Glauber dynamics of the Ising model with mixed couplings on the anisotropic triangular lattice

Every site of the anisotropic triangular lattice (each site has 4 slanted bonds and 2 horizontal bonds) has a spin + or −. A configuration's weight has a factor 5/6 per slanted bond with equal spins and 2 per horizontal bond with equal spins. At rate 1 each site is redrawn given the rest. Bound the generator's least nonzero decay rate Δ, for all large periodic systems whose sides are multiples of 6 cells.

All bounds and ranges are rounded outwards (lower limits down, upper ones up). The percentage width comes from the printed bounds.

Dobrushin's bound. A one-site difference between two coupled copies heals at rate 1. It spreads to a neighbour no faster than its influence, the total variation by which it changes that neighbour's law. So Δ ≥ 1 − Σ influence. Throughout, outside neighbours are treated as independent, even if shared or adjacent, which only adds cases. A site's law, as one neighbour (the partner) changes, with one row for each value of its odds:
other neighbours | odds +:− without the partner | P(+) if the partner is +, − | influence (decimals rounded up)
slanted bond (largest only):
slanted +++, horizontal ++ | 125:54 | 625/949, 25/34 | 0.0768
slanted +++, horizontal +− | 125:216 | 625/1921, 25/61 | 0.0845
slanted ++−, horizontal ++ | 10:3 | 25/34, 4/5 | 11/170
slanted ++−, horizontal +− | 5:6 | 25/61, 1/2 | 11/122
slanted +−−, horizontal +− | 6:5 | 1/2, 36/61 | 11/122
slanted +−−, horizontal −− | 3:10 | 1/5, 9/34 | 11/170
slanted −−−, horizontal +− | 216:125 | 36/61, 1296/1921 | 0.0845
slanted −−−, horizontal −− | 54:125 | 9/34, 324/949 | 0.0768
horizontal bond (largest only):
slanted ++++, horizontal + | 625:648 | 625/949, 625/1921 | 0.3333
slanted +++−, horizontal + | 25:18 | 25/34, 25/61 | 675/2074
slanted +++−, horizontal − | 25:72 | 25/61, 25/169 | 0.2620
slanted ++−−, horizontal + | 2:1 | 4/5, 1/2 | 3/10
slanted ++−−, horizontal − | 1:2 | 1/2, 1/5 | 3/10
slanted +−−−, horizontal + | 72:25 | 144/169, 36/61 | 0.2620
slanted +−−−, horizontal − | 18:25 | 36/61, 9/34 | 675/2074
slanted −−−−, horizontal − | 648:625 | 1296/1921, 324/949 | 0.3333
With the largest influences rounded up, 1 − (4·11/122 + 2·0.3333) is about −0.027, so it fails.

Pairs. Minus the generator is a sum H of projectors hₓ = 1 − (conditional average over site x), which commute unless adjacent, so H² ≥ H + Σ{h,h′} over bonds. Also {h,h′} ≥ −c(h + h′), with c the two sites' maximal correlation given the rest. The largest distinct values:
bond | their odds without each other | joint weights | c²
slanted | 5:6, 5:6 | [[25,36], [36,36]] | 396²/(61·72·61·72) = 121/14884
horizontal | 625:648, 625:648 | [[390625,202500], [202500,419904]] | 0.11105
So the largest c on each bond equals the largest influence, and this gains nothing on Dobrushin.

The coefficient of h may depend on the other sites, which h leaves alone. An exact check shows {h,h′} + ah + a′h′ ≥ 0 with these a, listed by the site's odds without its partner, for partner +, −:
slanted bond: 125:54 → 0.08, 0.076; 125:216 → 0.087, 0.084; 125:864 → 0.043, 0.041; 864:125 → 0.041, 0.043; 216:125 → 0.084, 0.087; 10:3 → 0.065, 0.066; 24:5 → 0.052, 0.055; 54:125 → 0.076, 0.08; 5:6 → 0.092, 0.089; 5:24 → 0.055, 0.052; 6:5 → 0.089, 0.092; 3:10 → 0.066, 0.065
horizontal bond: 625:648 → 0.301, 0.381; 625:2592 → 0.193, 0.377; 2592:625 → 0.377, 0.193; 648:625 → 0.381, 0.301; 25:18 → 0.326, 0.326; 25:72 → 0.238, 0.36; 72:25 → 0.36, 0.238; 2:1 → 0.344, 0.283; 18:25 → 0.326, 0.326; 1:2 → 0.283, 0.344
Over its bonds, a site's a add up, for example, to 0.076 + 3·0.065 + 2·0.326 = 0.923 amid slanted +++−, horizontal ++; 0.084 + 3·0.092 + 0.326 + 0.238 = 0.924 amid slanted +++−, horizontal +−; 2·0.066 + 2·0.052 + 2·0.344 = 0.924 amid slanted ++−−, horizontal ++; 2·0.089 + 2·0.089 + 0.283 + 0.283 = 0.922 amid slanted ++−−, horizontal +−; 2·0.052 + 2·0.066 + 2·0.344 = 0.924 amid slanted ++−−, horizontal −−; 0.041 + 3·0.055 + 2·0.36 = 0.926 amid slanted +−−−, horizontal ++; 0.084 + 3·0.092 + 0.238 + 0.326 = 0.924 amid slanted +−−−, horizontal +−; 0.076 + 3·0.065 + 2·0.326 = 0.923 amid slanted +−−−, horizontal −−. The largest possible sum is 0.926, so Δ ≥ 0.074.

Clusters. A semidefinite program shares the products in H² among the bonds and the connected sets of k sites, so that each set's Σb{h,h′} + Σah is ≥ 0 for every boundary. Then Δ ≥ 1 − Σa, summed over the sets that contain a site.
k | shapes | boundary cases | Δ ≥ (each a constant) | Δ ≥ (each a depends on the neighbours) | unknowns in the latter | seconds
2 | 2 | 133 | fails (≈ −0.027) | 0.0789 | 44 | 0.08
3 | 4 | 2394 | 0.0277 | 0.102 | 274 | 6
Without the positive products of non-neighbours, k = 3 gives 0.101.

Upper bound. Δ ≤ ⟨H²⟩/⟨H⟩ for any test function. Take Σεₓuₓ, with u = 1, −1 on +, − and ε changing sign across slanted bonds only. With dₓ = hₓuₓ, the ratio is 1 + 2Σ_bonds Re(ε*ε′)⟨dd′⟩/Σ_sites |ε|²⟨d²⟩. Each average lies between its extremes over all boundary conditions of a surrounding patch:
patch | ⟨d²⟩ | ⟨dd′⟩ slanted | ⟨dd′⟩ horizontal | Δ ≤
10 sites (0.03 s) | 0.618 to 0.798 | 0.037 to 0.0598 | −0.229 to −0.169 | 0.391
14 sites (0.05 s) | 0.643 to 0.785 | 0.0403 to 0.0576 | −0.228 to −0.174 | 0.352
20 sites (1 s) | 0.688 to 0.759 | 0.0438 to 0.0552 | −0.217 to −0.187 | 0.277
Per cell, the last is 1 + (−4·0.0438 − 2·0.187)/(0.759). So 0.102 ≤ Δ ≤ 0.277, a width of 63% of the upper bound.